Lowest level of an undecomino with attractive walls

· A B ·
C D E ·
F G H I
J K · ·

In the union of these 11 unit squares, a particle has the energy ∫|∇ψ|² + ∮αψ², so that ∂ψ/∂n + αψ = 0 on the boundary. Here α = −2 on every wall. Bound the lowest eigenvalue λ, in the continuum. Where is the coarse lower bound's slack?

Bounds are rounded outwards (lower ones down, upper ones up). Gaps come from the printed bounds.

A constant ψ gives λ ≤ (−2×16)/11 = −32/11. Along a straight run of squares, the energy per unit probability is at least the lowest level of an interval with the same length and end coefficients.

direction | runs | length | α at the ends | level ≥
along x | AB, JK | 2 | −2, −2 | −4.266
along x | CDE | 3 | −2, −2 | −4.039
along x | FGHI | 4 | −2, −2 | −4.006
along y | ADGK | 4 | −2, −2 | −4.006
along y | BEH, CFJ | 3 | −2, −2 | −4.039
along y | I | 1 | −2, −2 | −5.757

No square's two runs are cheaper than I's, so slicing gives λ ≥ −9.763.

From above, try a piecewise bilinear ψ with these corner values:

 ·  0  0  0  ·
 0  0  0  0  ·
 0  0  0  1 16
 0  0  0  2 16
 0  0  0  ·  ·

Summed over A to K, ∫|∇ψ|² = (0 + 0 + 0 + 0 + 4 + 0 + 0 + 16 + 1264 + 0 + 0)/6 = 214 and ∫ψ² = (0 + 0 + 0 + 0 + 4 + 0 + 0 + 28 + 3388 + 0 + 0)/36 = 95. The integral of ψ² is 446 where α = −2. So λ ≤ −678/95 ≤ −7.136.

Hersch's method gives each shared edge its own number p, and adds p∫ψ² over that edge to the energy on one side and −p∫ψ² on the other, which changes nothing in total. Each square then separates into intervals with these Robin coefficients at their ends (α at walls), and λ is at least the lowest square's level. The table gives each interval's two coefficients and its ground state, with rounded constants and coordinates measured within the square, and adds up the exact levels, each rounded down.

square | x ends: ground state | y ends: ground state | level ≥
A | (−2, −1.5): cosh(2.24(1−x) − 0.81) | (−1.1, −2): cosh(2.17y − 0.56) | −5.026 − 4.697 = −9.723
B | (1.5, −2): cosh(2.01x + 0.96) | (−1.9, −2): cosh(2.36y − 1.1) | −4.042 − 5.570 = −9.612
C | (−2, −1.8): cosh(2.32(1−x) − 1.0) | (0.1, −2): cosh(2.06y + 0.049) | −5.406 − 4.244 = −9.650
D | (1.8, −1.7): sinh(1.70x + 1.8) | (−2.6, 1.1): cosh(2.61(1−y) + 0.45) | −2.879 − 6.820 = −9.699
E | (1.7, −2): cosh(2.01x + 1.2) | (−2.3, 1.9): cosh(2.30(1−y) + 1.2) | −4.024 − 5.311 = −9.335
F | (−2, −2.9): cosh(2.98x − 0.81) | (−0.6, −0.1): cosh(0.907(1−y) − 0.11) | −8.867 − 0.823 = −9.690
G | (2.9, −3.5): cosh(3.50x + 1.2) | (1.9, 2.6): cos(1.79y − 0.82) | −12.255 + 3.187 = −9.068
H | (3.5, −2.4): sinh(2.39x + 0.84) | (−2, 2.3): sinh(1.99(1−y) + 1.3) | −5.724 − 3.980 = −9.704
I | (2.4, −2): sinh(1.99x + 1.2) | (−2, −2): cosh(2.40y − 1.2) | −3.973 − 5.757 = −9.730
J | (−2, −1.9): cosh(2.36(1−x) − 1.1) | (−2, 0.6): cosh(2.04(1−y) + 0.30) | −5.570 − 4.151 = −9.721
K | (1.9, −2): cosh(2.00x + 1.8) | (−2, −1.9): cosh(2.36(1−y) − 1.1) | −4.008 − 5.570 = −9.578

Hence λ ≥ −9.730, set by I. Subdividing tightens this. Each row below uses the optimal p on its grid for the lower bound, and Rayleigh–Ritz with piecewise biquadratic functions for the upper one. Graded parts grow as 1:3:5:… from both ends.

parts per side | numbers p | functions | lower | upper | gap/(−upper) | time
1 | 14 | 61 | −9.730 | −9.617 | 1.2% | 9 ms
2 equal | 72 | 209 | −9.711 | −9.687 | 0.25% | 20 ms
4 graded | 320 | 769 | −9.7036 | −9.6986 | 0.052% | 50 ms
8 graded | 1344 | 2945 | −9.70151 | −9.70053 | 0.010% | 0.2 s
16 graded | 5504 | 11521 | −9.70094 | −9.70070 | 0.0025% | 0.9 s

With undivided squares, the best p makes all 11 levels equal, and their Lagrange multipliers act as probabilities. On the best trial state the 11 inequalities have a total slack of −9.70070 − (−9.730) ≈ 0.029. The shares, uncertified, are:

square | multiplier | trial probability | slack
I | 98.7% | 98.9% | 39.7%
H | 1.3% | 1.0% | 55.1%
E | <0.1% | 0.1% | 4.9%
the other eight together | <0.1% | <0.1% | 0.3%